Ground-state bootstrap of a pair of double wells

On the whole of ℝ², with ħ = 1, H = p_x² + 0.5p_y² + V and
  V = −0.5(x² + y²) + (x⁴ + y⁴) + 0.25(x² − y²)².
Bound the ground energy E₀ on both sides.

Bounds, including derived ones, are rounded outwards (lower ones down, upper ones up). Widths and growth factors come from the printed numbers, and keep two significant digits.

Expanded, V = 1.25x⁴ − 0.5x²y² + 1.25y⁴ − 0.5x² − 0.5y². The ground state is invariant under y → −y and x → −x. The partial derivatives of V are
  V_x = 5x³ − xy² − x
  V_y = −x²y + 5y³ − y
Stationarity, ⟨[H, O]⟩ = 0, gives
  O = xp_x: ⟨p_x²⟩ = 2.5⟨x⁴⟩ − 0.5⟨x²y²⟩ − 0.5⟨x²⟩
  O = yp_y: ⟨p_y²⟩ = −⟨x²y²⟩ + 5⟨y⁴⟩ − ⟨y²⟩
So E₀ = ⟨ε⟩, with ε = 3.75x⁴ − 1.5x²y² + 3.75y⁴ − x² − y².

Every state has ⟨O†O⟩ ≥ 0, and the ground state also has ⟨O†[H, O]⟩ ≥ 0, as O cannot lower its energy. For O = ∂_x + W, with a polynomial W, these are ⟨P⟩ ≥ 0 and ⟨N⟩ ≥ 0, where
  P = 0.5xV_x + W² − W_x, N = ½V_xx − 2WV_x + W_x² + 0.5W_y², and likewise in the other variables, with their own ⟨p²⟩ from above as the first term of P.

From below:
  O = ∂_x + 0.8x: P₁ = 2.5x⁴ − 0.5x²y² + 0.14x² − 0.8
  O = ∂_y + y: P₂ = −x²y² + 5y⁴ − 1
  ε − P₁ − 0.5P₂ = 1.25x⁴ − 0.5x²y² + 1.25y⁴ − 1.14x² − y² + 1.3
This equals 0.7 + vᵀGv, where the positive pivots of G's Gaussian elimination show that it is a sum of squares:
  v = (y², x², 1), G = [1.25, −0.25, −0.5; −0.25, 1.25, −0.57; −0.5, −0.57, 0.6], pivots ≈ 1.3, 1.2, 0.026
Hence E₀ ≥ 0.7.

From above:
  O = ∂_x + 2.4x: N₃ = −24x⁴ + 4.8x²y² + 12.3x² − 0.5y² + 5.26
  O = ∂_y + 3.1y: N₄ = 6.2x²y² − 31y⁴ − 0.5x² + 13.7y² + 4.305
  −ε − 0.19N₃ − 0.15N₄ = 0.81x⁴ − 0.342x²y² + 0.9y⁴ − 1.262x² − 0.96y² − 1.64515
This equals −2.6 + vᵀGv:
  v = (y², x², 1), G = [0.9, −0.171, −0.48; −0.171, 0.81, −0.631; −0.48, −0.631, 0.95485], pivots ≈ 0.90, 0.78, 0.028
Hence E₀ ≤ 2.6.

Give weight 1 to x and y and weight 2 to each momentum. Both conditions, for all O up to a total weight, and stationarity, for products of two such O, form a semidefinite program in the moments. Its least and greatest ⟨H⟩ bound E₀, and its duals are checked exactly. The width between the bounds is relative to the zero-point energy, E₀ − min V ≈ 1.61.

constraints | free moments | lower | upper | width | seconds
⟨V⟩ with position moments only | 5 | −0.1251 | none | — | 0.03
weight 2, without ⟨O†[H, O]⟩ ≥ 0 | 5 | 0.72 | none | — | 0.03
weight 2 (8 operators) | 5 | 0.72 | 2.57 | 1.1 | 0.07
weight 3 (16 operators) | 10 | 1.476 | 1.61 | 0.083 | 0.07
weight 4 (30 operators) | 16 | 1.487769 | 1.4910 | 0.0020 | 0.1
weight 5 (50 operators) | 25 | 1.48784702 | 1.4878552 | 5.1×10⁻⁶ | 0.3
weight 6 (80 operators) | 35 | 1.48784748 | 1.48784756 | 5.0×10⁻⁸ | 0.6

Trial states give E₀ ≤ 1.48876 (Hartree product) and E₀ ≤ 1.48784749 (44 oscillator states a variable). The bootstrap's upper bound passes the first at weight 5.

With constraints left out at weight 4, each bound's distance from the opposite end of the best interval, [1.48784748, 1.48784749], grows by the factor in brackets:

restriction | lower | upper
momenta appear in no product | 1.466 (×280) | 2.57 (×340)
no product of two momenta | 1.48723 (×7.9) | 1.4913 (×1.1)
⟨O†O⟩ only without momenta | 0.84 (×8300) | 1.80 (×99)
⟨O†O⟩ only to weight 3 | 1.476 (×150) | 1.542 (×17)
no O of weight 4 acts on y | 1.4826 (×67) | 1.553 (×21)

The same constraints bound other means. The further columns are uncertified.

mean of | certified at weight 4 | a loose optimum at weight 2, without ⟨O†[H, O]⟩ ≥ 0 | Hartree product state
x² | [0.3757, 0.3782] | 0.5896 | 0.38
y² | [0.3105, 0.3131] | 0.51 | 0.31
x²y² | [0.1200, 0.1223] | 0.30 | 0.12
x⁴ | [0.37467, 0.37553] | 0.3477 | 0.37
p_x² | [0.6881, 0.6893] | 0.42 | 0.69

The loose optimum has ⟨x⁴⟩/⟨x²⟩² = 1.00, as if |x| took a single value, while the true ratio is in [2.619, 2.661]. The variance of y is at least 0.31, so the dipole sum rule makes its polarizability at least 4 × 0.31² ≥ 0.384. The harmonic approximation min V + ½Σω, with min V ≈ −0.125 and ω ≈ 1.52, 2.28, gives 1.775, which is provably too high.